9 repelling beads joined by 15 springs

Classical beads a to i move in three dimensions. Each of the springs ab, ae, af, ai, bc, bh, cd, cf, de, di, ef, eh, fg, gh, gi has the energy r²/2, and each of the 36 pairs of beads adds 1/r, r being their distance. Springs can cross. Enclose the lowest energy E₀.

Bounds are rounded outwards (lower ones down, upper ones up), the best c down, and energies in other dimensions up. Unless stated otherwise, gaps come from the printed bounds.

For any w > 0, 1/r ≥ m(w) − wr²/2 with m = (3/2)w^(1/3), and equality at w = 1/r³. Giving each pair a weight w leaves Σ m(w) plus a quadratic form in the positions, with the matrix Ω = L − L(w), where L is the springs' graph Laplacian and L(w) that of the weights. So Ω ⪰ 0 proves E₀ ≥ Σ m(w).

Equal weights. The degrees are 4, 3, 3, 3, 4, 4, 3, 3, 3, and det(λ − L) = λ(λ − 2)²(λ − 3)³(λ − 5)(λ − 6)². Its lowest nonzero root, 2, must cover the eigenvalue 9w of L(w), so w = 0.2222 (rounded down) and E₀ ≥ 32.70.

Paths. There are 15, 21 pairs at graph distances D = 1, 2. Try w = c/D³. By Cauchy–Schwarz a pair's r² is at most D times the sum of r² along a shortest path, so it loads each spring there by c/D², shared equally among such paths. The loads, divided by c, are
ab ai bc bh cd cf de di eh fg gh gi: 1 + 3/4 = 1.75
ae af ef: 1 + 2/4 = 1.5
Loads up to 1 keep Ω ⪰ 0, so c ≈ 0.5714. The unrounded c gives m ≈ 1.2447, 0.6224 and E₀ ≥ 31.74. Testing Ω directly allows c = 0.6956, for 33.89.

Free weights. E is convex in the Gram matrix of the beads, so its minimum in 8 dimensions is easy to find, and its unrounded distances give the best w, here rounded down.
pairs | D | r | w | m | r in 3D
ab ai cf de eh fg | 1 | 1.282 | 0.474 | 1.1695 | 1.15–1.56
ae af ef | 1 | 1.139 | 0.677 | 1.3171 | 0.83–1.26
bc bh cd di gh gi | 1 | 1.303 | 0.452 | 1.1512 | 1.08–1.42
ac ad ag ah be bf ce df eg ei fh fi | 2 | 1.562 | 0.262 | 0.9598 | 1.23–1.95
bd bg ch ci dg hi | 2 | 2.028 | 0.119 | 0.7378 | 2.05–2.28
bi cg dh | 2 | 2.199 | 0.094 | 0.6820 | 2.32–2.50
Ω has the diagonal 0.65, 0.766, 0.766, 0.766, 0.65, 0.65, 0.766, 0.766, 0.766, and exact elimination finds only the positive pivots 0.650, 0.340, 0.329, 0.01, 0.02, 0.006, 0.01, 0.004. So E₀ ≥ 35.86. Weights of 14 digits (<0.01 s) give 35.89, and with the best of 150 descents in 3D,
35.89 ≤ E₀ ≤ 36.63.

Relative to the upper bound, the gap is 11% with equal weights, 13% with paths, 7.5% with the best c and 2.0% with free weights. The relaxed optimum spans 5 dimensions (numerically), with Σx² = 3.63, 3.63, 1.14, 1.14, 0.740 along its principal axes. The trial has Σx² = 4.70, 4.60, 1.56. Of the gap, from unrounded values, 10.5% is the quadratic form Ω, and the tangents lose 89.5%, led by the rows of ac (39.0%), ae (18.6%) and ab (16.3%). The best energies found in 1D (48.93) and in 2D (37.94) obey the same bound.